Freezing one spin at a time: a lower bound for a 12-site piece of the square lattice in the Hubbard model

The sites, with one orbital each, lie on a square grid:

     1   2
 3   4   5   6
 7   8   9  10
    11  12

The 16 nearest-neighbour bonds are 1–2, 3–4–5–6, 7–8–9–10, 11–12, 1–4, 2–5, 3–7, 4–8, 5–9, 6–10, 8–11 and 9–12. The Hamiltonian is H = −Σ tᵢⱼhᵢⱼ + U Σ nᵢ↑nᵢ↓, where hᵢⱼ = Σσ (c†ᵢσ cⱼσ + h.c.) hops along a bond. The hopping tᵢⱼ is −0.2 on the diagonals 1–3, 1–5, 2–4, 2–6, 3–8, 4–7, 4–9, 5–8, 5–10, 6–9, 7–11, 8–12, 9–11 and 10–12, and 1 on the other bonds, with U = 1.

We bound E₀, the lowest energy of this finite lattice model with eight electrons, from below using only 12×12 matrices.

Bounds are rounded outwards (lower ones down, upper ones up), unless marked “about”. Gaps and percentages come from the printed numbers.

The one-electron levels are −2.537, −1.604 (twice), −1.200, −0.464 (twice), −0.069, −0.063, 0.800, 1.868 (twice) and 3.469, so eight free electrons close a shell below a gap of 0.736. Minimizing the one-body part and the interaction separately gives about −13.89. From above, the best determinant found gives −12.5507 and a Lanczos vector of spin 0 over 245,025 determinants gives E₀ ≤ −12.7046, a correlation energy of 0.1539.

Every multiplet has a state with four electrons of each spin. Write H = H↑ + H↓, where H↑ has the up spins' one-body terms and half of the interaction. The down electrons don't move in H↑ (a Falicov–Kimball model), so its minimum is found by freezing them on four sites, raising those by 0.5, and filling the lowest four levels. H↓ has the same minimum. There are 495 patterns, in 72 symmetry classes, and all were bounded in interval arithmetic in <0.01 s. These are the lowest eight and the highest two. A bond is cut if just one of its ends holds a frozen electron.

frozen on | equivalent patterns | nearest-neighbour bonds cut | moving electrons there | energy ≥
{1, 2, 3, 6} | 4 | 6 | 0.80 | −6.4326
{1, 3, 6, 7} | 8 | 6 | 0.82 | −6.4261
{2, 3, 10, 11} | 2 | 8 | 0.85 | −6.4203
{3, 6, 7, 10} | 2 | 4 | 0.85 | −6.4175
{1, 3, 6, 11} | 4 | 8 | 0.91 | −6.4065
{2, 3, 6, 11} | 8 | 8 | 0.91 | −6.4059
{1, 3, 7, 10} | 8 | 6 | 0.90 | −6.4051
{1, 2, 6, 7} | 8 | 6 | 0.90 | −6.4038
{1, 4, 5, 8} | 8 | 8 | 1.13 | −6.3094
{4, 5, 8, 9} | 1 | 8 | 1.13 | −6.2951

With {1, 2, 3, 6} frozen, the filled levels are −2.477, −1.478, −1.475 and −1.003, and the next is −0.321. Before rounding, the filled levels add up to the table's first energy, so E₀ ≥ 2×(−6.4326) = −12.8652. That closes 86% of the distance from −13.89 to the upper bound and leaves 104% of the correlation energy.

Nothing yet makes the frozen and the moving electrons share one density, as the two spins do at Sᶻ = 0 in any multiplet. Adding Σ wᵢ(nᵢ↑ − nᵢ↓) to H↑ and subtracting it from H↓ leaves H unchanged, and keeps the halves mirror images. A moving electron now pays wᵢ and a frozen one −wᵢ. The table gives mean densities per spin and site for the pattern above, each rounded on its own, and tuned values of w, with w₁ = 0.

equivalent sites | frozen | moving | trial state | w
1, 2, 3, 6, 7, 10, 11, 12 | 1/2 | 0.29 | 0.32 | 0
4, 5, 8, 9 | 0 | 0.42 | 0.36 | 0.03

lowest patterns now | bonds cut | filled levels' sum ≥ | Σw over the pattern | energy ≥
{1, 2, 3, 6} | 6 | −6.3828 | 0 | −6.3828
{4, 5, 8, 9} | 8 | −6.2615 | 0.12 | −6.3815
{2, 5, 6, 8} | 8 | −6.3186 | 0.06 | −6.3786
{1, 2, 6, 8} | 8 | −6.3482 | 0.03 | −6.3782
{4, 5, 6, 8} | 8 | −6.2876 | 0.09 | −6.3776
{1, 3, 6, 7} | 6 | −6.3765 | 0 | −6.3765

So E₀ ≥ 2×(−6.3828) = −12.7656, and the gap shrinks by 62%, to 40% of the correlation energy. For other U and electron numbers N the same steps give:

U | N | a lowest pattern at w = 0 | bonds cut | E₀ ≥ | with tuned w | E₀ ≤ (determinant)
−4 | 8 | {1, 3, 5, 8} | 12 | −23.170 | −23.100 | −21.142
0.5 | 8 | {1, 2, 3, 6} | 6 | −13.320 | −13.288 | −13.220
2 | 8 | {1, 2, 3, 6} | 6 | −12.231 | −12.014 | −11.213
4 | 8 | {1, 2, 3, 6} | 6 | −11.541 | −11.147 | −8.921
8 | 8 | {3, 6, 7, 10} | 4 | −11.027 | −10.439 | −8.006
16 | 8 | {3, 6, 7, 10} | 4 | −10.763 | −10.090 | −8.006
1 | 2 | {1} | 2 | −5.045 | −4.969 | −4.942
1 | 4 | {6, 7} | 4 | −8.221 | −8.098 | −7.974
1 | 6 | {1, 2, 7} | 4 | −11.087 | −10.844 | −10.673
1 | 10 | {2, 4, 6, 7, 11} | 12 | −13.336 | −13.303 | −12.835
1 | 12 | {1, 2, 4, 5, 7, 10} | 8 | −13.301 | −13.289 | −12.744
1 | 14 | {1, 2, 4, 6, 7, 9, 11} | 14 | −12.365 | −12.356 | −11.899